Sturmian bounds for He₄H⁸⁺ as a square pyramid

Nuclei 1–4 (charge 2) are at height z = 0, 1.75 from the z axis, at azimuths 0°, 90°, 180° and 270°; nucleus 5 (charge 1) is at (0,0,2). They are held fixed. An electron in ℝ³, at distances r₁, …, r₅ from them, has H = −½Δ − 2/r₁ − 2/r₂ − 2/r₃ − 2/r₄ − 1/r₅ in atomic units. We enclose its ground energy E.

Bounds are rounded outwards (lower ones down, upper ones up), and the ratios Mv/v up for E's lower bound and down for its upper one. Gaps and percentages of −E come from the printed bounds.

The point group C₄v makes the sites within {1–4} equivalent. The table gives the distances Rᵢⱼ, the potential of the other charges Zⱼ, and ⟨H⟩ (rounded up) in each nucleus's own 1s orbital. Distances, overlaps and matrices are shown rounded, but used unrounded.
site | to 1 | to 2 | to 3 | to 4 | to 5 | Σ Zⱼ/Rᵢⱼ | 1s energy
1 | 0 | 2.47 | 3.5 | 2.47 | 2.66 | 2.56 | −4.56
5 | 2.66 | 2.66 | 2.66 | 2.66 | 0 | 3.01 | −3.45
Site 1 gives E ≤ −4.56, and merging all 9 units of charge gives E ≥ −40.5.

In the inner product of −½Δ + k²/2, k/rᵢ = Σₙ Pᵢₙ/n, where Pᵢₙ projects on the n² Sturmians of shell n about site i (hydrogen orbitals, all with exponent k). So H ≥ −k²/2 exactly when K = Σ ZᵢPᵢₙ/n is at most k (Birman–Schwinger). Past shell N, replacing 1/n by 1/(N+1) raises K and gives a lower bound on E, while replacing it by 0 gives an upper bound. As Σₙ Pᵢₙ = 1, either leaves a finite matrix.

For N = 1, K ≤ 4.5 + ½Σ ZᵢPᵢ₁, and that sum's nonzero eigenvalues are those of Mᵢⱼ = S(Rᵢⱼ)Zⱼ, with the overlap S(R) = (1+kR)e^(−kR). For a positive v, the top one lies between the least and greatest (Mv)ᵢ/vᵢ (Collatz–Wielandt). At k = 5.6, S(2.47) = 1.4×10⁻⁵ and the rest are under 0.0005. With v = 1 the greatest ratio is 2.001. So K ≤ 4.5 + 2.001/2 ≤ 5.6, and E ≥ −15.68.
For the upper bound, K ≥ Σ ZᵢPᵢ₁. At k = 2.1, S(2.47) = 0.034, S(2.66) = 0.025 and S(3.5) = 0.0054. With v = 1 on {1–4} alone the least ratio is 2.147. So K reaches 2.147 ≥ 2.1, and E ≤ −2.205.

More shells, with k tuned, give these bounds in interval arithmetic. Only functions invariant under C₄v are needed, as the ground state is positive.
N | functions | tail 9/(N+1) | lower | upper | gap/(−E) | time
1 | 2 | 9/2 | −15.2 | −2.2 | 268% | 10 ms
2 | 7 | 3 | −9.40 | −2.62 | 140% | 10 ms
3 | 16 | 9/4 | −7.05 | −3.38 | 76% | 10 ms
4 | 30 | 9/5 | −5.87 | −4.07 | 37% | 10 ms
6 | 80 | 9/7 | −5.11 | −4.62 | 10% | 20 ms
8 | 166 | 1 | −4.95 | −4.73 | 4.5% | 40 ms
12 | 488 | 9/13 | −4.884 | −4.820 | 1.3% | 0.2 s
16 | 1076 | 9/17 | −4.869 | −4.838 | 0.64% | 1.3 s
19 | 1740 | 9/20 | −4.865 | −4.845 | 0.41% | 3.5 s
From N = 12 to 19 the gap falls like N^−2.5. The upper bound passes site 1's −4.56 by N = 6. An uncertified Ritz calculation in 287 Gaussians gives −4.857.

A cut only misprices the weight beyond it. Here, uncertified, are the N = 19 trial state's weights ⟨Pᵢₙ⟩ in percent, the Gaussians' ⟨1/rᵢ⟩ = −∂E/∂Zᵢ, and the same derivative of the N = 2 lower bound.
site | n=1 | 2 | 3 | 4 | 5 | 6 | 7 | n>7 | ⟨1/rᵢ⟩ | at N=2
1 | 17.2 | 8.7 | 10.1 | 15.9 | 18.1 | 11.0 | 4.1 | 14.9 | 0.724 | 2.16
5 | 0.6 | 3.0 | 11.7 | 25.2 | 25.9 | 11.2 | 6.0 | 16.4 | 0.428 | 1.44
So ⟨−½Δ⟩ ≈ −4.857 + 8×0.724 + 0.428 ≈ 1.4. Cutting only some sites from 12 shells to 2 drops the lower bound from −4.884 to −8.435 for {1–4} (73% of −E) and −5.195 for {5} (6.4%).

Taking one nucleus away, with the others fixed, releases its repulsion less the rise in E:
removed | N | new E | repulsion lost | net energy released
1 | 11 | [−4.121, −4.053] | [5.127, 5.128] | [4.315, 4.404]
5 | 16 | [−4.454, −4.422] | [3.010, 3.011] | [2.567, 2.620]
Losing nucleus 1 provably releases most among these.